Ground state of 10 particles with the Riesz repulsion 1/r² on a cone

10 identical classical particles lie on the cone z = 0.5ρ, ρ ≤ 1 (ρ is the distance from the z axis). Each of the 45 pairs adds v = 1/r², with r the straight-line distance. Enclose the lowest energy E₀ over all configurations.

Bounds, including the cost of any other n, are rounded outwards (lower ones down, upper ones up) after allowing for numerical error, which can move even a round value. Gaps come from the printed bounds.

The tangent in r² at r = 1.49 gives v ≥ 0.90086 − 0.20289r² (rounded outwards). All points lie in a ball of squared radius 1, so Σ_pairs r² ≤ 100, and E₀ ≥ 20.2. A regular 10-gon at ρ = 1 has the distances 0.618, 1.176, 1.618, 1.902, 2. Unrounded, they give v = 2.6180340, 0.72360680, 0.38196601, 0.27639320, 0.25000000, so E₀ ≤ 41.26.

The best of 600 numerical descents (point group C9v), with its particles grouped by place on the meridian, and with distances and energies from the unrounded positions:
particles | ρ | z | azimuths φ (°) | nearest r | Σv within
1 | 0 | 0 | – | 1.118 | 0
9 | 1 | 0.5 | 0 40 80 120 160 200 240 280 320 | 0.684 | 30.0000
Pairs between rows add 7.2000. The total, verified and rounded up, gives E₀ ≤ 37.2001.

Let K(x, x′) = Σ_m K_m(s, s′) cos m(φ − φ′), s being the place on the meridian. If each K_m is a positive semidefinite form in a few functions of s, then Σ_ij K, with i = j included, is a sum of squares. Subtracting it and sharing the one-body terms among the pairs gives E₀ ≥ 45 min [v − 2K(x, x′) + W(x) + W(x′)] with W = −K(x, x)/9. With functions adapted to the trial configuration above, a semidefinite program picks K at sampled positions, and the minimum is then bounded rigorously on small cells that cover all positions. Its dual, the relaxed optimum, is a pair distribution that no configuration need have. The table gives its (uncertified) particle count and mean z in zones cut midway between the rows above, omitting zones with under 0.01 and merging neighbours whose means nearly coincide. Gaps are relative to 10a|v′(a)| = 42.7, with a = 0.684 the median nearest distance.
functions for m = 0, 1, … | relaxed optimum | lower bound | gap | seconds
3 1 1 | 10 at 0.5 | 27.1 | 24% | 4.1
3 2 1 1 1 | 1 at ≈0, 9 at 0.5 | 34.68 | 5.9% | 4.8
5 3 2 2 1 1 1 1 | 1 at ≈0, 9 at 0.5 | 37.1956 | 0.011% | 7.1

A harmonic costs nothing on a thin ring where its own sum vanishes. On the trial's largest row, the unrounded angles give Σ_ij cos m(φ − φ′) = 0 for m = 1 to 7. Most of the best kernel's gap of 0.0045 is lost in passing from sampled positions to whole cells.

The number n of particles with z < 0.25 is 1 in the trial and 1 in the best kernel's relaxed optimum. Once n is fixed, pairs with two, one or no particles there can have separate minima. For n = 1 a new kernel gives 9 × 0.7641691 + 36 × 0.8421908 ≥ 37.1963. One more kernel is made for n = 0 and one for n = 2 to 10 together (21 s in all), and each n takes the best bound from any kernel, the earlier ones included:
n | E, at least
0 | 39.8546
1 | 37.1963
2 | 38.6250
3 | 40.4399
4 to 10 | 42.2848
Every ground state thus has n = 1, and any other n costs at least 1.4 more. In all, 37.1963 ≤ E₀ ≤ 37.2001, a gap of 0.0089% against the tangent's 40%.